Order of two Bloch levels at L in a hexagonal lattice with space group P6/mmm

A particle in the infinite continuum has H = −∇² + V, with

V = −0.05 C₁ + 0.05 C₂ − 0.05 C₃
C₁ = cos z
C₂ = cos x + cos y + cos(x − y)
C₃ = [cos x + cos y + cos(x − y)] cos 2z

The coordinates are the phases bᵢ·r of the cell's reciprocal basis, so ∇² = ∂x² + ∂x∂y + ∂y² + 0.25∂z², with energies in units of ħ²b₁²/2m. Reciprocal vectors G = (h, j, l) have integer entries, and |G|² = h² + hj + j² + 0.25l².

At Bloch vector k = (1/2, 0, 1/2), sector A is even under (x, y, z) → (−x, −x + y, z) and (−x, −y, z), and odd under (x, y, −z). Sector B is even under (x, x − y, z), and odd under (−x, −x + y, z) and (−x, −x + y, −z). Bound their lowest levels, E_A and E_B, and Δ = E_B − E_A.

Bounds are rounded outwards (lower ones down, upper ones up). Percentages, and bounds on Δ for this V, come from the printed numbers.

Term by term V ≥ −(0.05×1 + 0.05×3 + 0.05×3) = −0.35, and subdividing the cell proves V ≥ v = −0.155.

Sector A has symmetrized waves of kinetic energy 0.3125, 0.8125, 0.8125, …, of which 15 are needed.

function | kinetic energy t | mean square
f₁ = cos(x/2) sin(z/2) | 0.3125 | 1/4
f₂ = cos(x/2) sin(3z/2) | 0.8125 | 1/4
f₃ = cos(x/2 − y) sin(z/2) | 0.8125 | 1/4
f₄ = cos(x/2 − y) sin(3z/2) | 1.3125 | 1/4
f₅ = cos(3x/2 − y) sin(z/2) + cos(x/2 + y) sin(z/2) | 1.8125 | 1/2
f₆ = cos(x/2) sin(5z/2) | 1.8125 | 1/4
f₇ = cos(3x/2) sin(z/2) | 2.3125 | 1/4
f₈ = cos(3x/2 − y) sin(3z/2) + cos(x/2 + y) sin(3z/2) | 2.3125 | 1/2
f₉ = cos(x/2 − y) sin(5z/2) | 2.3125 | 1/4
f₁₀ = cos(3x/2) sin(3z/2) | 2.8125 | 1/4
f₁₁ = cos(3x/2 − y) sin(5z/2) + cos(x/2 + y) sin(5z/2) | 3.3125 | 1/2
f₁₂ = cos(3x/2 − 2y) sin(z/2) + cos(x/2 − 2y) sin(z/2) | 3.3125 | 1/2
f₁₃ = cos(3x/2) sin(5z/2) | 3.8125 | 1/4
f₁₄ = cos(3x/2 − 2y) sin(3z/2) + cos(x/2 − 2y) sin(3z/2) | 3.8125 | 1/2
f₁₅ = cos(3x/2 − 2y) sin(5z/2) + cos(x/2 − 2y) sin(5z/2) | 4.8125 | 1/2

C₁f₁ = −(1/2) f₁ + (1/2) f₂
C₂f₁ = (1/2) f₁ + f₃ + (1/2) f₅ + (1/2) f₇
C₃f₁ = −(1/4) f₂ − (1/2) f₄ + (1/4) f₆ − (1/4) f₈ + (1/2) f₉ − (1/4) f₁₀ + (1/4) f₁₁ + (1/4) f₁₃
Vf₁ = 0.05 f₁ − 0.0125 f₂ + 0.05 f₃ + 0.025 f₄ + 0.025 f₅ − 0.0125 f₆ + 0.025 f₇ + 0.0125 f₈ − 0.025 f₉ + 0.0125 f₁₀ − 0.0125 f₁₁ − 0.0125 f₁₃
C₁f₃ = −(1/2) f₃ + (1/2) f₄
C₂f₃ = f₁ + (1/2) f₅ + (1/2) f₁₂
C₃f₃ = −(1/2) f₂ + (1/2) f₆ − (1/4) f₈ + (1/4) f₁₁ − (1/4) f₁₄ + (1/4) f₁₅
Vf₃ = 0.05 f₁ + 0.025 f₂ + 0.025 f₃ − 0.025 f₄ + 0.025 f₅ − 0.025 f₆ + 0.0125 f₈ − 0.0125 f₁₁ + 0.025 f₁₂ + 0.0125 f₁₄ − 0.0125 f₁₅

So f₁ has energy θ = 0.3125 + 0.05 = 0.3625, and squared couplings (after normalization) w₂ = 0.0125² = 1/6400, w₃ = 0.05² = 0.0025, w₄ = 0.025² = 0.000625, w₅ = 0.025²×2 = 0.00125, w₆ = 0.0125² = 1/6400, w₇ = 0.025² = 0.000625, w₈ = 0.0125²×2 = 0.0003125, w₉ = 0.025² = 0.000625, w₁₀ = 0.0125² = 1/6400, w₁₁ = 0.0125²×2 = 0.0003125 and w₁₃ = 0.0125² = 1/6400. Orthogonal to f₁ and f₃, H ≥ t + v ≥ 0.8125 − 0.155 = 0.6575. So E = 0.3537 is a lower bound if the Schur complement of H − E on f₁ and f₃ is nonnegative. Each other function lowers that by at most the product of its couplings over t + v − E, which leaves 1/4 × [[a, b], [b, c]], with
a = 0.0088 − (1/6400)/0.3038 − 0.000625/0.8038 − (9/6400)/1.3038 − 0.0015625/1.8038 − (1/6400)/2.3038 − 0.0003125/2.8038 − (1/6400)/3.3038 ≥ 0.00533
c = 0.4838 − 0.000625/0.3038 − 0.000625/0.8038 − 0.001875/1.3038 − 0.0003125/1.8038 − 0.0015625/2.8038 − 0.0003125/3.3038 − 0.0003125/4.3038 ≥ 0.47862
|b| = |0.05 + 0.0003125/0.3038 + 0.000625/0.8038 − 0.0015625/1.3038 − 0.0003125/1.8038 − 0.0003125/2.8038| ≤ 0.05033
As a > 0 and ac ≥ b², E_A ≥ 0.3537. From above, f₁ + u f₃ has energy (0.3625 + 0.1 u + 0.8375 u²)/(1 + u²), and u = −0.1 gives E_A ≤ 0.3574.

Sector B starts at t = 0.3125, 0.8125, 1.8125, …, of which 18 are needed.

function | t | mean square
g₁ = sin(x/2) cos(z/2) | 0.3125 | 1/4
g₂ = sin(x/2) cos(3z/2) | 0.8125 | 1/4
g₃ = sin(3x/2 − y) cos(z/2) + sin(x/2 + y) cos(z/2) | 1.8125 | 1/2
g₄ = sin(x/2) cos(5z/2) | 1.8125 | 1/4
g₅ = sin(3x/2) cos(z/2) | 2.3125 | 1/4
g₆ = sin(3x/2 − y) cos(3z/2) + sin(x/2 + y) cos(3z/2) | 2.3125 | 1/2
g₇ = sin(3x/2) cos(3z/2) | 2.8125 | 1/4
g₈ = sin(3x/2 − y) cos(5z/2) + sin(x/2 + y) cos(5z/2) | 3.3125 | 1/2
g₉ = sin(3x/2 − 2y) cos(z/2) − sin(x/2 − 2y) cos(z/2) | 3.3125 | 1/2
g₁₀ = sin(3x/2) cos(5z/2) | 3.8125 | 1/4
g₁₁ = sin(3x/2 − 2y) cos(3z/2) − sin(x/2 − 2y) cos(3z/2) | 3.8125 | 1/2
g₁₂ = sin(5x/2 − y) cos(z/2) + sin(3x/2 + y) cos(z/2) | 4.8125 | 1/2
g₁₃ = sin(3x/2 − 2y) cos(5z/2) − sin(x/2 − 2y) cos(5z/2) | 4.8125 | 1/2
g₁₄ = sin(5x/2 − y) cos(3z/2) + sin(3x/2 + y) cos(3z/2) | 5.3125 | 1/2
g₁₅ = sin(5x/2 − 2y) cos(z/2) + sin(x/2 + 2y) cos(z/2) | 5.3125 | 1/2
g₁₆ = sin(5x/2 − 2y) cos(3z/2) + sin(x/2 + 2y) cos(3z/2) | 5.8125 | 1/2
g₁₇ = sin(5x/2 − y) cos(5z/2) + sin(3x/2 + y) cos(5z/2) | 6.3125 | 1/2
g₁₈ = sin(5x/2 − 2y) cos(5z/2) + sin(x/2 + 2y) cos(5z/2) | 6.8125 | 1/2

C₁g₁ = (1/2) g₁ + (1/2) g₂
C₂g₁ = −(1/2) g₁ + (1/2) g₃ + (1/2) g₅
C₃g₁ = −(1/4) g₂ − (1/4) g₄ + (1/4) g₆ + (1/4) g₇ + (1/4) g₈ + (1/4) g₁₀
Vg₁ = −0.05 g₁ − 0.0125 g₂ + 0.025 g₃ + 0.0125 g₄ + 0.025 g₅ − 0.0125 g₆ − 0.0125 g₇ − 0.0125 g₈ − 0.0125 g₁₀
C₁g₃ = (1/2) g₃ + (1/2) g₆
C₂g₃ = g₁ + g₅ + (1/2) g₉ + (1/2) g₁₂ + (1/2) g₁₅
C₃g₃ = (1/2) g₂ + (1/2) g₄ + (1/2) g₇ + (1/2) g₁₀ + (1/4) g₁₁ + (1/4) g₁₃ + (1/4) g₁₄ + (1/4) g₁₆ + (1/4) g₁₇ + (1/4) g₁₈
Vg₃ = 0.05 g₁ − 0.025 g₂ − 0.025 g₃ − 0.025 g₄ + 0.05 g₅ − 0.025 g₆ − 0.025 g₇ + 0.025 g₉ − 0.025 g₁₀ − 0.0125 g₁₁ + 0.025 g₁₂ − 0.0125 g₁₃ − 0.0125 g₁₄ + 0.025 g₁₅ − 0.0125 g₁₆ − 0.0125 g₁₇ − 0.0125 g₁₈

Here θ = 0.3125 − 0.05 = 0.2625, and w₂ = 0.0125² = 1/6400, w₃ = 0.025²×2 = 0.00125, w₄ = 0.0125² = 1/6400, w₅ = 0.025² = 0.000625, w₆ = 0.0125²×2 = 0.0003125, w₇ = 0.0125² = 1/6400, w₈ = 0.0125²×2 = 0.0003125 and w₁₀ = 0.0125² = 1/6400. Keeping g₁ and g₃, with E = 0.2605 below 0.8125 − 0.155:
a = 0.002 − (1/6400)/0.397 − (1/6400)/1.397 − 0.0009375/1.897 − (1/6400)/2.397 − 0.0003125/2.897 − (1/6400)/3.397 ≥ 0.00078
c = 3.054 − 0.000625/0.397 − 0.000625/1.397 − 0.00375/1.897 − 0.000625/2.397 − 0.00125/2.897 − 0.0009375/3.397 − 0.0015625/4.397 − 0.0015625/4.897 − 0.0003125/5.397 − 0.0003125/5.897 − 0.0003125/6.397 ≥ 3.04819
|b| = |0.05 − 0.0003125/0.397 + 0.0003125/1.397 − 0.001875/1.897 − 0.0003125/2.397 − 0.0003125/3.397| ≤ 0.04823
As a > 0 and ac ≥ b², E_B ≥ 0.2605. From above, g₁ + u g₃ has energy (0.2625 + 0.1 u + 3.575 u²)/(1 + 2 u²), and u = −0.016 gives E_B ≤ 0.2617.

So far −0.0969 ≤ Δ ≤ −0.092, which already puts B lower. Now let P project on a sector's n functions of least kinetic energy, listed above or not. Ritz's upper bound ignores the rest. Schur's lower bound keeps the couplings to them, but lowers V to −0.155 among them. Aronszajn's lowers W = V + 0.155 ≥ 0 to WP(PWP)⁻¹PW, and also bounds the second level, which Temple's inequality needs.

sector | n | Ritz (upper) | Schur | Aronszajn | Temple | (upper − best lower)/splitting | time
A | 1 | 0.363 | 0.350 | 0.351 | 0.339 | 13% | 5 ms
A | 3 | 0.3569 | 0.3538 | 0.3539 | 0.3477 | 3.2% | 5 ms
A | 9 | 0.35449 | 0.35427 | 0.35427 | 0.35322 | 0.24% | 6 ms
A | 23 | 0.35428709 | 0.35428677 | 0.35428677 | 0.35428295 | 0.00034% | 7 ms
B | 1 | 0.2625 | 0.2603 | 0.2604 | 0.2546 | 2.2% | 5 ms
B | 4 | 0.26131 | 0.26064 | 0.26065 | 0.25853 | 0.71% | 4 ms
B | 10 | 0.260740 | 0.260694 | 0.260694 | 0.260446 | 0.049% | 6 ms
B | 23 | 0.26069663 | 0.26069657 | 0.26069657 | 0.26069594 | 6.4×10⁻⁵% | 6 ms

Hence −0.09359052 ≤ Δ ≤ −0.09359014, and B is lower. Among all the levels at this k (uncertified), E_A is band 4 and E_B is band 1.

First-order perturbation theory gives Δ = −0.1. Second order gives 0.3625 − (17/6400)/0.5 − 0.000625/1 − (9/6400)/1.5 − 0.0015625/2 − (1/6400)/2.5 − 0.0003125/3 − (1/6400)/3.5 ≈ 0.35463 for A, which is provably too high, by about 0.37% of |Δ|. For B it gives 0.2625 − (1/6400)/0.5 − (9/6400)/1.5 − 0.0009375/2 − (1/6400)/2.5 − 0.0003125/3 − (1/6400)/3.5 ≈ 0.26057, which is provably too low, by about 0.14% of |Δ|.

By Hellmann–Feynman, ⟨C⟩ is a level's slope in that term's amplitude. The means in the converged states are uncertified, and the last column is proved.

term | mean in f₁ | in state A | in g₁ | in state B | Δ without the term
C₁ | −1/2 | −0.46 | 1/2 | 0.52 | [−0.0444, −0.0443]
C₂ | 1/2 | 0.25 | −1/2 | −0.54 | [−0.0491, −0.0490]
C₃ | 0 | 0.04 | 0 | 0.01 | [−0.0949, −0.0948]